Five particles on a line with contact forces, of masses 6, 6, 6, 2 and 3

In the 1D continuum (ħ = 1), five particles with masses 6, 6, 6, 2 and 3 have
H = p₁²/12 + p₂²/12 + p₃²/12 + p₄²/4 + p₅²/6 − 4δ(x₁₂) − 4δ(x₁₃) − 3δ(x₁₄) − 3δ(x₁₅) − 4δ(x₂₃) − 3δ(x₂₄) − 3δ(x₂₅) − 3δ(x₃₄) − 3δ(x₃₅).
E is the bottom of the spectrum at zero total momentum, with no exchange symmetry imposed. Here xᵢⱼ = xᵢ − xⱼ.

Final and intermediate bounds are rounded outwards (lower ones down, upper ones up). Percentage gaps come from the printed bounds.

1. Pairs. If the momentum k is conjugate to a separation x, the lowest level of ak² − gδ(x) is −g²/(4a). A sum of such terms is at least the sum of their minima, and repulsions can be dropped. If each particle splits its kinetic energy equally among its attractive pairs, they get a = 1/24, 1/24, 5/48, 11/144, 1/24, 5/48, 11/144, 5/48, 11/144, and E ≥ −(3·16/(1/24) + 3·9/(5/48) + 3·9/(11/144))/4 = −24264/55 ≥ −441.2.

2. Local energy. The kinks of ψ = exp(−(3/2)(8|x₁₂| + 8|x₁₃| + 3|x₁₄| + 4|x₁₅| + 8|x₂₃| + 3|x₂₄| + 4|x₂₅| + 3|x₃₄| + 4|x₃₅|)) cancel every δ. With the particles in a given order, ψ decays along each gap at a rate that sums the coefficients across it. Let Q = Σ (change of rate at a particle)²/(its mass). With rates in units of 3/2, Hψ/ψ = −(9/8)Q. Up to symmetry the orders are
12345: rates 23, 30, 21, 12; Q = 23²/6 + 7²/6 + 9²/6 + 9²/2 + 12²/3 = 595/3
12354: rates 23, 30, 21, 9; Q = 23²/6 + 7²/6 + 9²/6 + 12²/3 + 9²/2 = 595/3
12435: rates 23, 30, 27, 12; Q = 23²/6 + 7²/6 + 3²/2 + 15²/6 + 12²/3 = 559/3
12453: rates 23, 30, 27, 23; Q = 23²/6 + 7²/6 + 3²/2 + 4²/3 + 23²/6 = 583/3
12534: rates 23, 30, 26, 9; Q = 23²/6 + 7²/6 + 4²/3 + 17²/6 + 9²/2 = 571/3
12543: rates 23, 30, 26, 23; Q = 23²/6 + 7²/6 + 4²/3 + 3²/2 + 23²/6 = 583/3
14235: rates 23, 26, 27, 12; Q = 23²/6 + 3²/2 + 1²/6 + 15²/6 + 12²/3 = 535/3
14253: rates 23, 26, 27, 23; Q = 23²/6 + 3²/2 + 1²/6 + 4²/3 + 23²/6 = 559/3
15234: rates 23, 27, 26, 9; Q = 23²/6 + 4²/3 + 1²/6 + 17²/6 + 9²/2 = 547/3
41235: rates 9, 26, 27, 12; Q = 9²/2 + 17²/6 + 1²/6 + 15²/6 + 12²/3 = 523/3
By Barta's inequality a worst order, 12345, gives E ≥ −(9/8)·(595/3) = −1785/8 ≥ −223.2.

3. The same ψ as a trial state. An order's weight is its relative multiplicity (1 unless marked) over the product of its rates:
Σ weights = 1/173880 + 1/130410 + 1/223560 + 1/428490 + 1/161460 + 1/412620 + 1/193752 + 1/371358 + 1/145314 + 1/75816 ≤ 0.000056769,
Σ weights·Q = (595/3)/173880 + (595/3)/130410 + (559/3)/223560 + (583/3)/428490 + (571/3)/161460 + (583/3)/412620 + (535/3)/193752 + (559/3)/371358 + (547/3)/145314 + (523/3)/75816 ≥ 0.010574,
so E ≤ −(9/8)·0.010574/0.000056769 ≤ −209.5.

Result: −223.2 ≤ E ≤ −209.5. Relative to the trial state's total binding, 209.5, the gaps are 111% (equal shares) and 6.5% (local energy). Orders equivalent to 12345 hold 10.1% of ψ², and those equivalent to 41235, with the largest weight, hold 23.2%.

The same argument bounds each pair of fragments. Their largest Q add up to one of these values, each shown for one split:
2345 and 1: 15²/6 + 1²/6 + 6²/2 + 8²/3 = 77
1235 and 4: 20²/6 + 4²/6 + 12²/6 + 12²/3 = 424/3
1234 and 5: 19²/6 + 3²/6 + 13²/6 + 9²/2 = 391/3
345 and 12: 7²/6 + 3²/2 + 4²/3 + 8²/6 + 8²/6 = 118/3
235 and 14: 12²/6 + 4²/6 + 8²/3 + 3²/6 + 3²/2 = 54
234 and 15: 11²/6 + 5²/6 + 6²/2 + 4²/6 + 4²/3 = 151/3
123 and 45: 16²/6 + 16²/6 = 256/3
So the break-up threshold is at least −(9/8)·(424/3) = −159, and the cluster is bound by at least 50.5.